Sums of squares for the gap of a qutrit chain with a matrix-product ground state

On an infinite chain with the states |0⟩, |1⟩, |2⟩, Ω has amplitudes ⋯A(s₁)A(s₂)⋯, where
A(0) = [[0,0], [0,1]]
A(1) = [[0,0], [1,0]]
A(2) = [[1,1], [0,1]]
In H = Σhᵢ, each h projects 2 adjacent sites on the kernel of their density matrix in Ω. Bound the bulk gap Δ.

All bounds are rounded outwards (lower ones down, upper ones up). The percentage width comes from the printed bounds, as does the percentage after “at least”, which is rounded down.

The entries of A(s₁)A(s₂) give the 2-site states that occur in Ω:
(1,1): |21⟩ + |22⟩
(1,2): |20⟩ + 2|22⟩
(2,1): |01⟩ + |12⟩ + |21⟩
(2,2): |00⟩ + |02⟩ + |12⟩ + |20⟩ + |22⟩
They span 4 of 9 dimensions. Products of length 2 span all 2×2 matrices and 3 sites have exactly 4 zero-energy states. So on any longer stretch those differ only by their end indices, and Ω is the infinite chain's only one. The range of h, split into the parts P that it does not mix, is the orthogonal complement, spanned by these orthogonal vectors (squared norms in brackets):
P₁: φ₁ = |10⟩ (1)
P₂: φ₂ = |11⟩ (1)
P₃: φ₃ = |00⟩ − |02⟩ (2); φ₄ = |12⟩ − 2|20⟩ − |21⟩ + |22⟩ (7); φ₅ = 7|00⟩ + 14|01⟩ + 7|02⟩ − 12|12⟩ − 4|20⟩ − 2|21⟩ + 2|22⟩ (462)

The transfer map E(X) = ΣA(s)XA(s)ᵀ is [[1,1,1,1], [0,1,0,1], [0,0,1,1], [1,0,0,2]] on X₁₁,X₁₂,X₂₁,X₂₂. From (x − 1)(x − 3)(x² − x + 1) = 0 its top eigenvalue is λ = 3, with left eigenvector L = [[2,1], [1,4]] and right R = [[2,1], [1,2]]. The next in modulus is 1, so the correlation length is 0.910.

Upper bound. Superpose, with phases zˣ = e^(ikx), the states in which site x has B in place of A, where B(0) = 0, B(1) = 0, B(2) = e₁₂ − 2e₂₁ − 2e₂₂ in matrix units eᵢⱼ. A term of H feels only the copies with B under it, and each φ with N ≠ 0 contributes:
φ | N = ⟨φ|BA + zAB⟩ | tr(N†LNR)/‖φ‖²
φ₃ | 2ze₂₁ + 2ze₂₂ | 48
φ₄ | (−1−2z)e₁₁ + (−1−z)e₁₂ − 2ze₂₁ − ze₂₂ | 124/7 + (54/7) cos k
φ₅ | (−2−4z)e₁₁ + (−2−2z)e₁₂ − 18ze₂₁ − 30ze₂₂ | 7556/231 + (120/77) cos k
The sum 3248/33 + (102/11) cos k, over λ²tr(LR) = 126, is the energy per site: 1777/2079 at k = 0. Less their component −2/3 along Ω, copies 0,1,2,3 sites apart overlap by 104/63, 50/63, 101/378, 71/1134, and the Fourier sum of all overlaps is the squared norm per site, 248/63. So Δ ≤ 0.218. The single mode Σₓe^(ikx)(Oₓ − ⟨O⟩)Ω with O = |2⟩⟨1| and k = 0 gives 0.306. Optimizing B on 1, 2, 3, 4, 5 sites (8, 24, 72, 216, 648 parameters, 3 s) gives Δ ≤ 0.212, 0.1961, 0.1951, 0.1950, 0.1950 at k = 0.

Lower bounds. Let εₘ be the least nonzero level of m consecutive terms with open ends. Terms more than 1 apart commute, so their products are ≥ 0, and ‖h‖ ≤ 1. Squaring the block and adding its translates, as Knabe did, then gives Δ ≥ (mεₘ − 1)/(m − 1), which no length below makes positive. Gosset and Mozgunov's weights j(m + 1 − j) on the terms give (25/21)(ε₄ − 1/5) at m = 4. More flexibly, a semidefinite program makes Σᵢⱼhᵢhⱼ/(m − |i − j|) − γΣhᵢ/m + Y⊗1 − 1⊗Y ≥ 0 on the block, where Y acts on the excited states of m − 1 terms, within each class of strings that they connect. Over all translates Y cancels and only distant products are missing, so H² ≥ γH and Δ ≥ γ.
m | largest matrix | εₘ ≥ | Gosset–Mozgunov | unknowns in Y | γ | seconds
2 | 25 | 0.2458 | none | 8 | fails (≈ −0.063) | 0.02
3 | 79 | 0.2348 | none | 233 | 0.164 | 0.2
4 | 241 | 0.2223 | 0.0265 | 2852 | 0.1917 | 11

What mattered at m = 3. Each version of that inequality is limited by a worst block state (uncertified), whose products at distance 0, 1, … add up to about the best γ, in units of its energy. With Y = 0 it has 18, 51, 31% of its energy on successive terms, whereas Y forces equal shares.
version | % of its energy in the leading parts of h | products by distance | γ
Y = 0 | P₃: 87, P₂: 10, P₁: 3 | 1.000, −1.152, 0.030 | none
no products beyond distance 1 | P₃: 89, P₂: 7, P₁: 4 | 1.0000, −0.9677 | 0.0323
full | P₃: 97, P₁: 2, P₂: 1 | 1.000, −0.907, 0.072 | 0.164
The best trial state puts 2, 2, 96% of its energy in P₁, P₂, P₃.

So 0.1917 ≤ Δ ≤ 0.1950, a width of 1.7% of the upper bound. The level ε₄ exceeds Δ by at least 14%. A ring of 9 sites has gap 0.195 (uncertified).